The one-dimensional soft-Coulomb model of [Li–He–H]²⁺

Four electrons on a continuous line repel by w(r) = 1/√(r² + 1), in atomic units. Fixed nuclei of charges 3, 2 and 1 at x = −3.25, −0.75 and 3.25 attract each with v(x) = −3/√((x + 3.25)² + 1) − 2/√((x + 0.75)² + 1) − 1/√((x − 3.25)² + 1). E is the lowest triplet, and E′ the second triplet. Nuclear repulsion is not included.

Bounds, including those on v, orbital energies and Onsager's cost, are rounded outwards (lower ones down, upper ones up). Gaps and the percentage recovered come from the printed numbers.

Cutting the line at ±14 with Neumann conditions can only lower E, and v ≥ −0.487 outside. With one, two, three or four electrons out there, their repulsion dropped and the rest bounded as below, the energy is at least −7.865 − 0.487 = −8.352, −6.034 − 2 × 0.487 = −7.008, −3.363 − 3 × 0.487 = −4.824 or −4 × 0.487 = −1.948. So a lower bound for |x| < 14 holds on the whole line, up to −8.352.

At the nuclei, v(−3.25) = −3 − 2/√7.25 − 1/√43.25 = −3.895, v(−0.75) = −3/√7.25 − 2 − 1/√17 = −3.357 and v(3.25) = −3/√43.25 − 2/√17 − 1 = −1.941. Inside the cuts, orbitals 1 to 6 have energies of at least −3.363, −2.810, −2.146, −1.756, −1.510, −1.202. Dropping w gives E ≥ −2 × 3.363 − 2.810 − 2.146 = −11.682.

Onsager: w is positive definite, so the four electrons with countercharges 1.7, 1.3 and 0.6 at −3.25, −0.75 and 3.25 have energy ≥ 0, self-terms included. In place of their repulsion, v becomes −1.3/√((x + 3.25)² + 1) − 0.7/√((x + 0.75)² + 1) − 0.4/√((x − 3.25)² + 1), at a cost of ½(4 + 1.7² + 1.3² + 0.6²)w(0) + 2.21w(2.5) + 0.78w(4) + 1.02w(6.5) ≤ 5.636. The new levels inside the cuts give E ≥ −2 × 1.291 − 0.916 − 0.635 − 5.636 = −9.769, recovering 70% of w's effect (about 2.75).

A preliminary trial state gives E ≤ −8.92. Bazley's inequality w ≥ P[P(w + c)⁻¹P]⁻¹P − c holds for any projection P and shift c > 0. If P keeps the orbital products with energy under the cutoff −8.92 + 6c, all others stay at or above −8.92, and a finite matrix gives the bound. Projected singly, the pairs in the orbitals (1,1,2,3), even or odd under exchange, would trade means for harmonic means:
pair | number | ⟨w⟩ | 1/⟨1/(w + 0.02)⟩ − 0.02
(1,1) even | 1 | 0.735 | 0.662
(1,2) odd | 1.5 | 0.570 − 0.113 ≈ 0.457 | 0.412
(1,2) even | 0.5 | 0.570 + 0.113 ≈ 0.683 | 0.589
(1,3) odd | 1.5 | 0.520 − 0.056 ≈ 0.464 | 0.402
(1,3) even | 0.5 | 0.520 + 0.056 ≈ 0.576 | 0.435
(2,3) odd | 1 | 0.519 − 0.100 ≈ 0.419 | 0.339
First order is about −11.682 + 0.735 + 1.5 × 0.457 + 0.5 × 0.683 + 1.5 × 0.464 + 0.5 × 0.576 + 0.419 ≈ −8.517. The cutoff −8.8 keeps 101 triplets and gives −8.948. The best trial state's main configurations in the first eight orbitals have these uncertified weights.
orbitals | energy | in that matrix's lowest state | in the best trial state
(1,1,2,4) | −2 × 3.363 − 2.810 − 1.756 = −11.292 | 0.5233 | 0.5228
(1,1,2,5) | −2 × 3.363 − 2.810 − 1.510 = −11.046 | 0.2267 | 0.2255
(1,1,2,3) | −2 × 3.363 − 2.810 − 2.146 = −11.682 | 0.1786 | 0.1772
(1,2,3,4) | −3.363 − 2.810 − 2.146 − 1.756 = −10.075 | 0.0200 | 0.0215
(1,1,2,6) | −2 × 3.363 − 2.810 − 1.202 = −10.738 | 0.0148 | 0.0145
(1,1,3,5) | −2 × 3.363 − 2.146 − 1.510 = −10.382 | 0.0073 | 0.0078
(1,1,4,5) | −2 × 3.363 − 1.756 − 1.510 = −9.992 | 0.0066 | 0.0073
all others | – | 0.0227 | 0.0234

Rayleigh–Ritz with walls at ±14 gives upper bounds, and gaps are relative to w's effect, 2.75.
c | cutoff | Neumann states | lower | upper | gap | time
0.02 | −8.8 | 101 | −8.948 | −8.924 | 0.87% | 80 ms
0.15 | −8.02 | 247 | −8.9364 | −8.9264 | 0.36% | 0.15 s
0.3 | −7.12 | 610 | −8.9317 | −8.9273 | 0.16% | 0.37 s
At the fixed cutoff −8.02, c = 0.0075 gives −8.9396, c = 0.075 gives −8.9378, c = 0.15 gives −8.9364 and c = 0.165 gives only the omitted states' −8.02 − 6 × 0.165 = −9.01. Altogether −8.9317 ≤ E ≤ −8.9273.

The same method encloses the other state.
state | bound without w (inside the cuts) | main orbitals and weight | lower | upper | minus E
second triplet | −11.292 | (1,1,2,3), 59% | −8.6496 | −8.6447 | [0.2777, 0.2870]

Moving the three nuclei gives:
spacings | nuclear repulsion | that plus E | E′ − E
1.5, 3 | 6w(1.5) + 2w(3) + 3w(4.5) = 4.6114 | [−5.3748, −5.3691] | [0.3712, 0.3830]
2, 3.5 | 6w(2) + 2w(3.5) + 3w(5.5) = 3.7694 | [−5.6491, −5.6442] | [0.3244, 0.3347]
2.5, 4 | 6w(2.5) + 2w(4) + 3w(6.5) = 3.16959 | [−5.7622, −5.7577] | [0.2777, 0.2870]
3, 4.5 | 6w(3) + 2w(4.5) + 3w(7.5) = 2.7277 | [−5.8136, −5.8064] | [0.2360, 0.2512]
4, 5.5 | 6w(4) + 2w(5.5) + 3w(9.5) = 2.1270 | [−5.8575, −5.8499] | [0.1904, 0.2064]
The total falls at each step outwards.